Seven impenetrable particles of unequal masses

Point particles of masses 2, 3, 1, 6, 3, 6 and 2 keep that order in a hard box of length 1. H = −Σ(1/mᵢ)∂ᵢ², and ψ vanishes at every contact, so this is a billiard in a 7-simplex. Bound its ground energy E, in units of π².

Bounds are rounded outwards (lower ones down, upper ones up). Percentages come from the printed bounds.

Equal masses m are free fermions with E = 140/m, and adding mass lowers E, so 70/3 ≤ E ≤ 140.

Let s₀, …, s₇ be the gaps. Their product φ is positive, and its local energy Hφ/φ, whose minimum is a lower bound (Barta), is 1/(s₀s₁) + 2/(3s₁s₂) + 2/(s₂s₃) + 1/(3s₃s₄) + 2/(3s₄s₅) + 1/(3s₅s₆) + 1/(s₆s₇). Apply AM–GM with the weights (7, 3, 8, 2, 5, 2, 7)/34. The resulting monomial is least at s = (7, 10, 11, 10, 7, 7, 9, 7)/68, so π²E ≥ 8×34³/(7²⁸·8⁸·9¹²·10²⁰·11¹¹·12⁴·14¹⁴·15⁵)^(1/34), or E ≥ 36.38.

Dropping the kinetic energy of every (k + 1)-th particle turns it into a wall that may stand anywhere. A block between walls costs e/length², and by Hölder the blocks together cost at least (Σ∛e)³. Unequal blocks are triangles and tetrahedra, certified by finite elements. Their e and all cube roots are rounded down.

k | frozen particles | blocks' masses and e | cost
1 | 1, 3, 5, 7 | (3) 1/3; (6) 1/6; (6) 1/6 | (0.693 + 0.550 + 0.550)³ ≥ 5.764
1 | 2, 4, 6 | (2) 1/2; (1) 1; (3) 1/3; (2) 1/2 | (0.793 + 1 + 0.693 + 0.793)³ ≥ 35.25
2 | 1, 4, 7 | (3, 1) 3.111; (3, 6) 1.214 | (1.459 + 1.066)³ ≥ 16.09
2 | 2, 5 | (2) 1/2; (1, 6) 2.475; (6, 2) 1.555 | (0.793 + 1.352 + 1.158)³ ≥ 36.03
2 | 3, 6 | (2, 3) 2.062; (6, 3) 1.214; (2) 1/2 | (1.272 + 1.066 + 0.793)³ ≥ 30.69
3 | 1, 5 | (3, 1, 6) 5.925; (6, 2) 1.555 | (1.809 + 1.158)³ ≥ 26.11
3 | 2, 6 | (2) 1/2; (1, 6, 3) 6.416; (2) 1/2 | (0.793 + 1.858 + 0.793)³ ≥ 40.84
3 | 3, 7 | (2, 3) 2.062; (6, 3, 6) 2.964 | (1.272 + 1.436)³ ≥ 19.85
3 | 4 | (2, 3, 1) 8.346; (3, 6, 2) 4.622 | (2.028 + 1.665)³ ≥ 50.36

Each particle moves in k of its k + 1 rows, so E ≥ 5.764 + 35.25 ≥ 41.01, E ≥ (16.09 + 36.03 + 30.69)/2 ≥ 41.40 and E ≥ (26.11 + 40.84 + 19.85 + 50.36)/3 ≥ 45.72. From above, try Πsᵃ, with a power a for each gap.

gap | adjacent Σ1/m | a | Σ(1/m)/(2a − 1) | mean s
s₀ | 1/2 | 5/4 | 1/3 | 3.5/31 = 0.113
s₁ | 1/2 + 1/3 = 5/6 | 3/2 | 5/12 | 4/31 = 0.129
s₂ | 1/3 + 1 = 4/3 | 7/4 | 8/15 | 4.5/31 = 0.145
s₃ | 1 + 1/6 = 7/6 | 7/4 | 7/15 | 4.5/31 = 0.145
s₄ | 1/6 + 1/3 = 1/2 | 5/4 | 1/3 | 3.5/31 = 0.113
s₅ | 1/3 + 1/6 = 1/2 | 5/4 | 1/3 | 3.5/31 = 0.113
s₆ | 1/6 + 1/2 = 2/3 | 3/2 | 1/3 | 4/31 = 0.129
s₇ | 1/2 | 5/4 | 1/3 | 3.5/31 = 0.113

With Σ(2a + 1) = 31 and the fourth column's sum, Dirichlet's integral gives π²E ≤ 30×29×(37/12)/4. A polynomial factor improves on it:

degree | terms | E ≤ | excess over 50.36 | time
0 | 1 | 67.95 | 35% | 4 ms
1 | 8 | 67.59 | 34% | 4 ms
2 | 36 | 61.66 | 22% | 5 ms
3 | 120 | 60.32 | 20% | 10 ms

So 50.36 ≤ E ≤ 60.32, where the lower bound is the cost of freezing particle 4, since each row is a bound by itself. The last trial state has the mean gaps (0.111, 0.132, 0.155, 0.149, 0.112, 0.111, 0.121, 0.109).